Onsager's bound for 30 line charges in a quartic trap

30 classical line charges (or point vortices) move in a plane, each of charge q = 1. A pair at distance r has the energy −qq′ ln r, and the trap gives each particle ρ⁴/4 − 4ρ²/2, where ρ is its distance from the centre. Enclose the lowest energy E₀.

Bounds are rounded outwards (lower ones down, upper ones up). Gaps come from the printed bounds.

Onsager's idea is to smear each charge over a disc of radius a. By Newton's theorem that can only lower the repulsions, and it adds the self-energy q²(1/8 − ½ ln a). The result is a charged fluid, whose energy is convex in its density, so it can't lie below the fluid's equilibrium.

Averaging over the disc takes ρ² to ρ² + (1/2)a² and ρ⁴ to ρ⁴ + 2a²ρ² + (1/3)a⁴. With a = 0.34 (the best in a scan by steps of 0.01), a disc in the well W = ρ⁴/4 − 4.1156ρ²/2 thus has the true trap energy minus 0.117827. In equilibrium Gauss's law puts the charge y = ρW′ = ρ⁴ − 4.1156ρ² within ρ, so the fluid runs from ρ = 2.0287 to R = 2.81226, where y = 30. Its energy ∫ (−y ln ρ + W) dy is the rise of 0.1875ρ⁸ − 2.40077ρ⁶ + 6.35181ρ⁴ between them, less 450 ln R, which is −516.0756 with the unrounded edges and coefficients. Correcting 30 trap energies, and removing 30 self-energies of 0.664405, gives E₀ ≥ −532.473. These other radii do worse:
a | coefficient of ρ²/2 | inner edge | outer edge | self-energy | lower bound
0.04 | −4.0016 | 2 | 2.799 | 1.7344 | −557.34
0.14 | −4.0196 | 2.005 | 2.801 | 1.1081 | −539.69
0.24 | −4.0576 | 2.014 | 2.805 | 0.8386 | −534.02
0.44 | −4.1936 | 2.048 | 2.822 | 0.5355 | −533.57
0.54 | −4.2916 | 2.072 | 2.833 | 0.4331 | −536.75
0.74 | −4.5476 | 2.133 | 2.864 | 0.2756 | −548.42

The best of 300 numerical descents gives −532.473 ≤ E₀ ≤ −531.679. Its particles lie at these ρ:
fluid | crystal | 2a | median distance to the nearest particle
2.03–2.81 | 15 at 2.45, 15 at 2.57 | 0.68 | 0.54

Overlapping discs account for 18.1% of the gap (uncertified, from unrounded values): 30 pairs within 0.68, the closest at 0.54. The rest is the smeared crystal's energy above the fluid's. Relative to Σq² = 30, the gap is 2.6%.